Temple's bound with a proved gap for a 15-site piece of the square lattice in the Hubbard model

The sites, with one orbital each, lie on a square grid:

 1   2   3   4   5   6
 7   8   9  10  11  12
13  14      15

The 20 nearest-neighbour bonds are 1–2–3–4–5–6, 7–8–9–10–11–12, 13–14, 1–7, 2–8, 3–9, 4–10, 5–11, 6–12, 7–13, 8–14 and 10–15. The Hamiltonian is H = −t Σ hᵢⱼ + U Σ nᵢ↑nᵢ↓, where hᵢⱼ = Σσ (c†ᵢσ cⱼσ + h.c.) hops along a bond. Here t = 1 and U = 4, so energies are in units of t.

With five electrons and total spin 1/2, this finite lattice model has 27,300 multiplets, with energies E₀ ≤ E₁ ≤ …. We bound E₀ from both sides, using only products of the Hamiltonian with vectors.

Bounds are rounded outwards: lower ones (including Temple's ρ) down, and upper ones (the mean energies) up. Differences and percentages come from the printed numbers.

Temple's inequality says that a state with mean energy m and variance σ² gives E₀ ≥ m − σ²/(ρ − m), provided that m < ρ ≤ E₁. It follows from ⟨(H − E₀)(H − ρ)⟩ ≥ 0. A Ritz value for E₁ is an upper bound, so it can't serve as ρ. But the repulsion is positive, so no level Eⱼ falls as U grows, and at U = 0 all are known. The one-electron levels are ±2.9267, ±2.4469, ±1.6765, ±1.2206, ±0.7911, ±0.7217 and 0 (three times). Listing their occupations from the lowest up, the free doublets begin:

level | occupations | energy
E₀ | 221 | −12.4237
E₁ | 2201 | −11.9678
E₂ | 212 | −11.6533
E₃ | 22001 | −11.5383
E₄ | 220001 | −11.4689
E₅–E₆ | 2111 | −11.1974
E₇ | 122 | −11.1735
E₈–E₉ | 21101 | −10.7679

The free E₁ gives ρ = −11.968, but at U = 4 the best trial state has m = −11.349719, which is above it. So start from E₈ ≥ −10.768 and raise U in steps, with the start and the steps planned from the numerical low spectrum up to the final U. Eⱼ ≥ x means that at most j levels lie below x, so finding i of them in a window under x leaves at most j − i below the window, there and at all larger U. Residuals verify each value to 10⁻⁴ (0.9 s in all, without the planning).

U | known | eigenvalues found below that | conclusion
0.95 | E₈ ≥ −10.768 | −10.7883, −10.8312, −10.8508 | E₅ ≥ −10.851
1.65 | E₅ ≥ −10.851 | −10.8631 | E₄ ≥ −10.864
2.1 | E₄ ≥ −10.864 | −10.8738 | E₃ ≥ −10.874
2.5 | E₃ ≥ −10.874 | −10.8946 | E₂ ≥ −10.895
4 | E₂ ≥ −10.895 | −10.9307 | E₁ ≥ −10.931

So ρ = −10.931 is valid at U = 4, whereas such a chain from E₄ or E₅ is estimated to end near −11.61 or −11.32. The trial states are Lanczos vectors grown from the free ground doublet, which has Σ⟨nᵢ↑nᵢ↓⟩ = 0.00968 + 0.02527 + 0.02683 + 0.03245 + 0.04307 + 0.01618 + 0.04441 + 0.06916 + 0.02985 + 0.05319 + 0.04666 + 0.01642 + 0.01316 + 0.01238 + 0.00129 = 0.44000, and so m ≈ −12.4237 + 4×0.44000. The tridiagonal matrix begins with −10.66, −2.10, 0.88, 2.50, 0.52 on its diagonal and 2.32, 3.41, 6.61, 5.03 beside it. Lehmann's bound is Temple's for the vector of the same Krylov space that makes it highest. Widths are shares of the 0.687 that m gains in all.

Lanczos steps | m ≥ E₀ | σ² | ρ − m | Temple | width | Lehmann | width
0 | −10.663 | 5.36 | −0.268 | no bound | – | no bound | –
1 | −11.249 | 0.701 | 0.318 | −13.46 | 322% | −13.26 | 293%
2 | −11.312 | 0.248 | 0.381 | −11.97 | 96% | −11.79 | 70%
3 | −11.337 | 0.0632 | 0.406 | −11.50 | 24% | −11.46 | 18%
4 | −11.344 | 0.0269 | 0.413 | −11.410 | 9.6% | −11.385 | 6.0%
6 | −11.3484 | 0.00501 | 0.4174 | −11.361 | 1.8% | −11.3548 | 0.93%
8 | −11.34927 | 0.00166 | 0.41827 | −11.3533 | 0.59% | −11.3509 | 0.24%
10 | −11.34957 | 0.000531 | 0.41857 | −11.3509 | 0.19% | −11.35004 | 0.068%
12 | −11.3496728 | 0.000200 | 0.4186728 | −11.35016 | 0.071% | −11.34983 | 0.023%
15 | −11.349713 | 0.000027 | 0.418713 | −11.349778 | 0.0095% | −11.349739 | 0.0038%
20 | −11.349719 | 0.00000098 | 0.418719 | −11.349722 | 0.00044% | −11.349721 | 0.00029%

Taking E₀ ≈ −11.349719, after two steps the upper bound is off by 0.038 and Temple's by 0.62. The inequality allows the admixed states to sit at ρ, 0.419 above E₀, while their typical excitation energy σ²/(m − E₀) is 0.248/0.038 ≈ 6.5. Temple's last bound is −11.349722, and Lehmann's best gives −11.349721 ≤ E₀ ≤ −11.349719. This doublet is nondegenerate, with the next at least 0.418719 higher.